A donor in a square quantum well in a strong magnetic field

A unit charge sits at the origin, and the electron is kept to −0.125 < z < 0.375 by hard walls, with no image forces. In effective atomic units the nonrelativistic electron has H = ½(p + A)² − 500 − 1/r, with A = 500(−y, x, 0), so B = 1000, and the lowest Landau level is at 0. In the 3D continuum, enclose E, the second level with L_z = −2.

Bounds, including those on constants and percentages, are rounded outwards (lower ones down, upper ones up), as are the least and greatest depths. Gaps and percentages come from the printed numbers.

Binding is measured from the empty well's second level, 8π² ≈ 78.956835.

The Landau level n costs 1000n. Let Vₙ(z) be the attraction's element between levels 0 and n. A unit charge at the origin has V₀ = √500·[(3 − 4ζ² + 4ζ⁴)g + 6ζ − 4ζ³]/8, with ζ = √500·|z| and g = √π exp(ζ²) erfc ζ. That peaks at (3/8)√(500π) ≤ 14.87, where (Vₙ/V₀)² = 1/12, 3/128 and 5/512 for n = 1, 2, 3, and falls as 1/|z| − 0.003/|z|³. On n ≥ 1, a computed matrix norm gives 1/r ≤ 0.53n√B, so the attraction and E use at most 0.53/√1000 + 78.957/1000 ≤ 0.096 of those levels' cost. Completing the square on them puts E between the second levels of the 1D wells V₀ and
  W = V₀ + Y/0.904,  Y = Σ Vₙχₙ over all n ≥ 1.
Freezing z gives χₙ = Vₙ/(1000n), and Schur's test allows the smoothed χₙ = (1000n + ½p_z²)⁻¹Vₙ, taken on the whole line. The table's Y is summed from unrounded Vₙ.
z | axial attraction | V₀ | V₁ | V₂ | frozen Y | smoothed Y
0 | ∞ | 14.9 | 4.29 | 2.3 | 0.022 | 0.018
0.02 | 50.0 | 14.0 | 3.63 | 1.7 | 0.015 | 0.013
0.04 | 25.0 | 12.4 | 2.55 | 1.0 | 0.0071 | 0.0072
0.08 | 12.5 | 9.22 | 1.14 | 0.29 | 0.0013 | 0.0016
0.16 | 6.25 | 5.65 | 0.288 | 0.033 | 8.4e-5 | 9.8e-5

The nodes of u″ = −q²u, q² = 2(depth + ε), count the levels below ε. Take ε = 70.33 with the frozen W's greatest depth in each step, and ε = 71.44 with V₀'s least. Start from u(−0.125) = 0, and carry q and u′/u unrounded.
z | greatest | q | final u′/u | least | q | final u′/u
−0.125 to −0.07 | 9.93 | 12.7 | 15.1 | 6.85 | 12.5 | 15.2
−0.07 to −0.05 | 11.6 | 12.8 | 9.00 | 9.9 | 12.8 | 9.07
−0.05 to −0.04 | 12.4 | 12.9 | 6.73 | 11.4 | 12.9 | 6.78
−0.04 to −0.02 | 14.1 | 13.0 | 2.88 | 12.3 | 12.9 | 2.95
−0.02 to 0 | 14.9 | 13.1 | −0.578 | 14 | 13.1 | −0.518
0 to 0.02 | 14.9 | 13.1 | −4.12 | 14 | 13.1 | −4.06
0.02 to 0.03 | 14.1 | 13.0 | −6.06 | 13.2 | 13.0 | −6.01
0.03 to 0.05 | 13.3 | 12.9 | −10.8 | 11.4 | 12.9 | −10.7
0.05 to 0.07 | 11.6 | 12.8 | −18.2 | 9.9 | 12.8 | −18.0
0.07 to 0.15 | 9.93 | 12.7 | 29.5 (after a node) | 5.94 | 12.4 | 30.3 (after a node)
0.15 to 0.19 | 5.97 | 12.4 | 9.99 | 4.88 | 12.4 | 10.2
0.19 to 0.22 | 4.9 | 12.3 | 4.00 | 4.29 | 12.3 | 4.11
0.22 to 0.25 | 4.31 | 12.2 | −0.611 | 3.81 | 12.3 | −0.554
0.25 to 0.29 | 3.83 | 12.2 | −7.25 | 3.33 | 12.2 | −7.24
0.29 to 0.375 | 3.34 | 12.1 | −37300 | 2.61 | 12.2 | 77500 (after a node)
With 1 and 2 nodes, 70.33 ≤ E ≤ 71.44.

With fine steps, and χ₁ to χ_N smoothed and used in the trial f(z)(|0⟩ + Σχₙ|n⟩):
N | lower | upper | gap/binding | seconds
0 | 70.8232 | 70.8292 | 0.074% | 0.1
1 | 70.8237 | 70.8254 | 0.021% | 0.1
3 | 70.82384 | 70.82480 | 0.012% | 0.1
10 | 70.82384 | 70.82473 | 0.011% | 0.1
40 | 70.82384 | 70.82473 | 0.011% | 0.1
Relative gaps use the electron's binding energy at the best upper bound, 8.132105. The adiabatic approximation, which keeps V₀ alone, has its level between 70.82885 and 70.82913. So the fine steps account for a gap of at most 0.0035%, and that approximation misses between 0.050% and 0.066% of the binding.

The adiabatic state has ⟨V₀⟩ ≈ 8.02, ⟨z⟩ ≈ 0.13 and √⟨z²⟩ ≈ 0.186 (uncertified), and rms distance from the axis √(6/1000) ≈ 0.0775.

Varying the lower wall's z at fixed width:
lower wall's z | lower | upper
0 | 73.98500 | 73.98555
−0.0625 | 72.08511 | 72.08592
−0.125 | 70.82384 | 70.82473
−0.1875 | 71.14307 | 71.14395
−0.25 | 71.64124 | 71.64211